Local energies for atoms coupled to cavities on a star with four arms

The bonds ⟨ij⟩ are 1–2, 1–3, 1–4, 1–5. N bosonic excitations hop by −Σ t(bᵢ†bⱼ + bⱼ†bᵢ). On sites 2, 3, 4 and 5 a two-level atom holds at most one, at energy δ, and elsewhere a cavity holds any number, at energy 0. Enclose the lowest eigenvalue E₀ for
  (a) N = 6; t = 2; δ = 1
  (b) N = 6; t = 1; δ = 2
  (c) N = 6; t = 1; δ = −3

Bounds are rounded outwards (lower ones down, upper ones up). Percentages come from the rounded numbers as printed.

(a) Use the symmetric wavefunction ψ of the N positions, labelled by the sites' occupations. A hop from a site with n bosons then carries a factor n. No off-diagonal element is positive, so by Perron–Frobenius some ground state is nonnegative and has every symmetry. Up to the site permutations (2 3 4 5) and (2 3), the amplitudes (with their weights) are ψ₁ on 60000 (1), ψ₂ on 51000 (24), ψ₃ on 41100 (180), ψ₄ on 31110 (480), ψ₅ on 21111 (360). The weight w counts the configurations that share an amplitude, times N!/Π nᵢ!. H is symmetric for the squared norm Σ wψ², and ⟨H⟩ = Σ wψ(Hψ)/Σ wψ². On the amplitudes, H acts as
  (Hψ)₁ = −48ψ₂
  (Hψ)₂ = −2ψ₁ + ψ₂ − 30ψ₃
  (Hψ)₃ = −4ψ₂ + 2ψ₃ − 16ψ₄
  (Hψ)₄ = −6ψ₃ + 3ψ₄ − 6ψ₅
  (Hψ)₅ = −8ψ₄ + 4ψ₅
The row sums are −48, −31, −18, −9, −4, so E₀ ≥ −48 (Gershgorin).

For any positive ψ, the lowest level is a weighted average of the entry-by-entry ratios Hψ/ψ, as the overlap of ψ with that nonnegative ground state shows. So the least ratio is a lower bound (Barta), while ⟨H⟩ is an upper bound. ψ = (5, 2, 1, 1, 1) gives Hψ = (−96, −38, −22, −9, −4), with ratios −19.2, −19, −22, −9, −4. The least gives E₀ ≥ −22, and ⟨H⟩ = (−480 − 1824 − 3960 − 4320 − 1440)/(25 + 96 + 180 + 480 + 360) ≤ −10.5381.

ψ = (15, 5, 2, 1, 1) gives Hψ = (−240, −85, −32, −15, −4), with ratios −16, −17, −16, −15, −4. The least gives E₀ ≥ −17, and ⟨H⟩ = (−3600 − 10200 − 11520 − 7200 − 1440)/(225 + 600 + 720 + 480 + 360) = −2264/159 ≤ −14.2389.

ψ = (85, 28, 10, 4, 2) gives Hψ = (−1344, −442, −156, −60, −24), with ratios of about −15.81, −15.79, −15.6, −15, −12. The least gives E₀ ≥ −1344/85 ≥ −15.8118, and ⟨H⟩ = (−114240 − 297024 − 280800 − 115200 − 17280)/(7225 + 18816 + 18000 + 7680 + 1440) ≤ −15.5103.

Hence −15.8118 ≤ E₀ ≤ −15.5103, a gap of 1.9% of the trial energy's depth below the best unsymmetrized configuration (at 0). Numerically (uncertified) E₀ ≈ −15.5431, so the lower bound has 89% of the slack.

(b) Now
  (Hψ)₁ = −24ψ₂
  (Hψ)₂ = −ψ₁ + 2ψ₂ − 15ψ₃
  (Hψ)₃ = −2ψ₂ + 4ψ₃ − 8ψ₄
  (Hψ)₄ = −3ψ₃ + 6ψ₄ − 3ψ₅
  (Hψ)₅ = −4ψ₄ + 8ψ₅
The row sums are −24, −14, −6, 0, 4, so E₀ ≥ −24.

ψ = (6, 2, 1, 1, 1) gives Hψ = (−48, −17, −8, 0, 4), with ratios −8, −8.5, −8, 0, 4. The least gives E₀ ≥ −17/2 = −8.5, and ⟨H⟩ = (−288 − 816 − 1440 + 1440)/(36 + 96 + 180 + 480 + 360) = −23/24 ≤ −0.9583.

ψ = (20, 6, 2, 1, 1) gives Hψ = (−144, −38, −12, −3, 4), with ratios of about −7.2, −6.33, −6, −3, 4. The least gives E₀ ≥ −36/5 = −7.2, and ⟨H⟩ = (−2880 − 5472 − 4320 − 1440 + 1440)/(400 + 864 + 720 + 480 + 360) = −1584/353 ≤ −4.4872.

ψ = (87, 22, 6, 2, 1) gives Hψ = (−528, −133, −36, −9, 0), with ratios of about −6.07, −6.05, −6, −4.5, 0. The least gives E₀ ≥ −176/29 ≥ −6.0690, and ⟨H⟩ = (−45936 − 70224 − 38880 − 8640)/(7569 + 11616 + 6480 + 1920 + 360) ≤ −5.8572.

Hence −6.0690 ≤ E₀ ≤ −5.8572, a gap of 3.6% of the trial energy's depth below the best unsymmetrized configuration (at 0). Numerically E₀ ≈ −5.9223, so the lower bound has 69% of the slack.

(c) Now
  (Hψ)₁ = −24ψ₂
  (Hψ)₂ = −ψ₁ − 3ψ₂ − 15ψ₃
  (Hψ)₃ = −2ψ₂ − 6ψ₃ − 8ψ₄
  (Hψ)₄ = −3ψ₃ − 9ψ₄ − 3ψ₅
  (Hψ)₅ = −4ψ₄ − 12ψ₅
The row sums are −24, −19, −16, −15, −16, so E₀ ≥ −24.

ψ = (6, 4, 3, 2, 2) gives Hψ = (−96, −63, −42, −33, −32), with ratios −16, −15.75, −14, −16.5, −16. The least gives E₀ ≥ −33/2 = −16.5, and ⟨H⟩ = (−576 − 6048 − 22680 − 31680 − 23040)/(36 + 384 + 1620 + 1920 + 1440) = −15.56.

ψ = (19, 12, 9, 8, 9) gives Hψ = (−288, −190, −142, −126, −140), with ratios of about −15.16, −15.83, −15.78, −15.75, −15.56. The least gives E₀ ≥ −95/6 ≥ −15.8334, and ⟨H⟩ = (−5472 − 54720 − 230040 − 483840 − 453600)/(361 + 3456 + 14580 + 30720 + 29160) ≤ −15.6836.

ψ = (83, 54, 40, 35, 38) gives Hψ = (−1296, −845, −628, −549, −596), with ratios of about −15.61, −15.65, −15.7, −15.69, −15.68. The least gives E₀ ≥ −157/10 = −15.7, and ⟨H⟩ = (−107568 − 1095120 − 4521600 − 9223200 − 8153280)/(6889 + 69984 + 288000 + 588000 + 519840) ≤ −15.6858.

Hence −15.7 ≤ E₀ ≤ −15.6858, a gap of 0.39% of the trial energy's depth below the best unsymmetrized configuration (at −12). Numerically E₀ ≈ −15.6859, so the lower bound has over 99% of the slack.